Glauber dynamics of the Ising antiferromagnet in a field on the honeycomb lattice with a site on every edge

Every site of the honeycomb lattice with a site on every edge (each corner site has 3 neighbours; each edge site has 2 neighbours) has a spin + or −. A configuration's weight has a factor 2/5 per bond with equal spins and 2 per +. At rate 1 each site is redrawn given the rest. Bound the generator's least nonzero decay rate Δ, for all large periodic systems whose sides are multiples of 6 cells.

All bounds and ranges are rounded outwards (lower limits down, upper ones up). The percentage width comes from the printed bounds.

Dobrushin's bound. A one-site difference between two coupled copies heals at rate 1. It spreads to a neighbour no faster than its influence, the total variation by which it changes that neighbour's law. So Δ ≥ 1 − Σ influence. Throughout, outside neighbours are treated as independent, even if shared or adjacent, which only adds cases. A site's law, as one neighbour (the partner) changes, with one row for each value of its odds:
other neighbours | odds +:− without the partner | P(+) if the partner is +, − | influence
corner site:
++ | 8:25 | 16/141, 4/9 | 140/423
+− | 2:1 | 4/9, 5/6 | 7/18
−− | 25:2 | 5/6, 125/129 | 35/258
edge site:
+ | 4:5 | 8/33, 2/3 | 14/33
− | 5:1 | 2/3, 25/27 | 7/27
Here weighting corner and edge sites 55:43 multiplies each term by the neighbour's weight over the site's, and 1 − max((129/55)·14/33, (110/43)·7/18) gives Δ ≥ 3/605.

Pairs. Minus the generator is a sum H of projectors hₓ = 1 − (conditional average over site x), which commute unless adjacent, so H² ≥ H + Σ{h,h′} over bonds. Also {h,h′} ≥ −c(th + h′/t) for any t > 0, with c the two sites' maximal correlation given the rest. The largest distinct values:
their odds without each other | joint weights | c²
8:25, 4:5 | [[32,100], [250,125]] | 21000²/(132·375·282·225) = 0.140
8:25, 5:1 | [[16,8], [125,10]] | 840²/(24·135·141·18) = 0.0858
2:1, 4:5 | [[8,25], [10,5]] | 210²/(33·15·18·30) = 49/297
2:1, 5:1 | [[20,10], [25,2]] | 210²/(30·27·45·12) = 49/486
25:2, 4:5 | [[40,125], [8,4]] | 840²/(165·12·48·129) = 0.0576
25:2, 5:1 | [[250,125], [50,4]] | 5250²/(375·54·300·129) = 0.0352
So c ≤ 0.4062. Then weighting corner and edge sites 49:40 multiplies each term by the neighbour's weight over the site's, and 1 − max((120/49)·0.4062, (49/20)·0.4062) gives Δ ≥ 0.00481.

The coefficient of h may depend on the other sites, which h leaves alone. An exact check shows {h,h′} + ah + a′h′ ≥ 0 with these a, listed by the site's odds without its partner, for partner +, −:
corner site: 8:25 → 0.29, 0.25; 2:1 → 0.31, 0.38; 25:2 → 0.11, 0.29
edge site: 4:5 → 0.44, 0.58; 5:1 → 0.29, 0.44
Over its bonds, a site's a add up to 3·0.29 = 0.87 amid +++ (corner); 0.25 + 2·0.31 = 0.87 amid ++− (corner); 2·0.38 + 0.11 = 0.87 amid +−− (corner); 3·0.29 = 0.87 amid −−− (corner); 2·0.44 = 0.88 amid ++ (edge); 0.58 + 0.29 = 0.87 amid +− (edge); 2·0.44 = 0.88 amid −− (edge). The largest possible sum is 0.88, so Δ ≥ 0.12.

Clusters. A semidefinite program shares the products in H² among the bonds and the connected sets of k sites, so that each set's Σb{h,h′} + Σah is ≥ 0 for every boundary. Then Δ ≥ 1 − Σa, summed over the sets that contain a site.
k | shapes | boundary cases | Δ ≥ (each a constant) | Δ ≥ (each a depends on the neighbours) | unknowns in the latter | seconds
2 | 1 | 6 | 0.00506 | 0.137 | 10 | 0.01
3 | 2 | 18 | 0.0841 | 0.169 | 33 | 0.03
4 | 2 | 22 | 0.144 | 0.177 | 48 | 0.08
5 | 3 | 37 | 0.163 | 0.183 | 80 | 0.8
Without the positive products of non-neighbours, k = 5 gives 0.155.

Upper bound. Δ ≤ ⟨H²⟩/⟨H⟩ for any test function. Take Σεₓuₓ, with u = 1, −1 on +, − and ε alternating in sign, of size 4:3 on corner and edge sites. With dₓ = hₓuₓ, the ratio is 1 + 2Σ_bonds Re(ε*ε′)⟨dd′⟩/Σ_sites |ε|²⟨d²⟩. Each average lies between its extremes over all boundary conditions of a surrounding patch:
patch | ⟨d²⟩ corner | ⟨d²⟩ edge | ⟨dd′⟩ | Δ ≤
5 sites (0.01 s) | 0.504 to 0.65 | 0.503 to 0.786 | 0.169 to 0.265 | 0.421
10 sites (0.02 s) | 0.56 to 0.626 | 0.584 to 0.722 | 0.183 to 0.227 | 0.334
14 sites (0.04 s) | 0.59 to 0.617 | 0.605 to 0.71 | 0.192 to 0.224 | 0.290
20 sites (0.7 s) | 0.595 to 0.614 | 0.624 to 0.685 | 0.197 to 0.214 | 0.257
Per cell, the last is 1 + (−144·0.197)/(32·0.614 + 27·0.685). So 0.183 ≤ Δ ≤ 0.257, a width of 29% of the upper bound.